Hydrogen at the focus of a hard spheroid

Let r₁ and r₂ be the distances from z = −1.5 and z = 1.5 on the axis. An electron is kept to r₁ + r₂ < 6, with ψ = 0 on the boundary and H = −½∇² − 1/r₂, in atomic units. Enclose E, the lowest level with L_z = 2, in the 3D continuum.

Bounds are rounded outwards (lower ones down, upper ones up), as are the least and greatest ratios before they are added. Gaps come from the printed numbers.

Removing the wall gives E ≥ −1/18. The ball of radius 1.5 about the nucleus fits inside, so a local-energy bound in it gives E ≤ 6.285. The ball of radius 4.5 contains the cavity, so a local-energy bound in it gives E ≥ 0.44876.

With ξ, η = (r₁ ± r₂)/3 and ψ = (x + iy)² f(ξ)g(η), 2r₁r₂(H − ε)ψ/ψ = α(ξ) + β(η), where
  αf = (1 − ξ²)f″ − 6ξf′ − (4.5εξ² + 3ξ)f,
  βg = (η² − 1)g″ + 6ηg′ + (4.5εη² − 3η)g.
For positive f and g that vanish at the wall, min α + min β ≥ 0 proves E ≥ ε, and max α + max β ≤ 0 proves E ≤ ε, since (H − ε)ψ/ψ then has one sign (Barta). Put ξ = 1 + t in f and η = 1 − 2t in g, with derivatives in t from now on. When a quotient's numerator and denominator are expanded in t^j(1 − t)^(n − j), it is a weighted mean of the ratios of their coefficients.

At ε = 1.7:
  αf = −(2t + t²)f″ − (6 + 6t)f′ − (10.65 + 18.3t + 7.65t²)f, and a finite α needs f″(1) = −4f′(1),
  f = (1 − t)(25 − 26t + 7t²) = 25 − 51t + 33t² − 7t³,
  α = (39.75 − 96.6t + 42t² + 70.8t³ − 53.55t⁴)/(25 − 26t + 7t²),
  with ratios 39.75/25 ≈ 1.590, 62.4/74 ≈ 0.843, −9.3/79 ≈ −0.118, 24/36 ≈ 0.667, 2.4/6 ≈ 0.400.
  βg = −(t − t²)g″ − (3 − 6t)g′ + (4.65 − 24.6t + 30.6t²)g,
  g = 2 + 3t − 4t² − 2t³ + 2t⁴,
  β = (0.3 + 14.75t − 57.2t² + 84.9t³ + 8.1t⁴ − 110.4t⁵ + 61.2t⁶)/(2 + 3t − 4t² − 2t³ + 2t⁴),
  with ratios 0.3/2 ≈ 0.150, 16.55/15 ≈ 1.103, 21.05/41 ≈ 0.513, 9.6/52 ≈ 0.185, 71.6/32 ≈ 2.238, 7.25/9 ≈ 0.806, 1.65/1 ≈ 1.650.
Since −0.12 + 0.15 > 0, E ≥ 1.7.

At ε = 2.1:
  αf = −(2t + t²)f″ − (6 + 6t)f′ − (12.45 + 21.9t + 9.45t²)f,
  f = (1 − t)(7 − 5t − t² + t³) = 7 − 12t + 4t² + 2t³ − t⁴,
  α = (−15.15 − 11.05t + 19.8t² + 20.7t³ − 12.45t⁴ − 9.45t⁵)/(7 − 5t − t² + t³),
  with ratios −15.15/7 ≈ −2.164, −86.8/30 ≈ −2.893, −175.9/49 ≈ −3.590, −137.7/38 ≈ −3.624, −31.6/14 ≈ −2.257, −7.6/2 ≈ −3.800.
  βg = −(t − t²)g″ − (3 − 6t)g′ + (6.45 − 31.8t + 37.8t²)g,
  g = 2 + 4t − 2t² − 10t³ + 9t⁴ − 2t⁵,
  β = (0.9 + 2.2t + 57.5t² − 305.7t³ + 694.45t⁴ − 777.1t⁵ + 403.8t⁶ − 75.6t⁷)/(2 + 4t − 2t² − 10t³ + 9t⁴ − 2t⁵),
  with ratios 0.9/2 ≈ 0.450, 8.5/18 ≈ 0.472, 89.6/64 ≈ 1.400, 46.3/110 ≈ 0.421, 122.15/99 ≈ 1.234, 98.95/47 ≈ 2.105, 17.15/11 ≈ 1.559, 0.45/1 ≈ 0.450.
Since −2.16 + 2.11 < 0, E ≤ 2.1.

Polynomials fitted to flatten α and β do better, and are checked exactly. Numerical solutions guide the fits and each ε. The ranges are taken at ε ≈ E, and gaps are relative to the rise 1.93 above the free level.
degree | range of α | range of β | lower | upper | relative gap | seconds
2 | 20 | 3.0 | 1.4 | 4.3 | 1.5 | 0.2
3 | 2.1 | 1.0 | 1.75 | 2.47 | 0.37 | 0.3
4 | 0.73 | 0.28 | 1.82 | 1.95 | 0.067 | 0.2
6 | 0.0082 | 0.012 | 1.8745 | 1.8769 | 0.0012 | 0.2
8 | 5.8e-5 | 2.9e-4 | 1.875635 | 1.875676 | 2.1e-5 | 0.2
11 | 3.7e-9 | 3.0e-7 | 1.875655711 | 1.875655747 | 1.9e-8 | 0.2
α and β approach the separation constants −0.9486 and 0.9486 (uncertified).

Varying the wall's ξ:
wall's ξ | lower | upper
1.7 | 3.153867 | 3.153868
2 | 1.875655 | 1.875656
2.4 | 1.081101 | 1.081102
2.8 | 0.680334 | 0.680335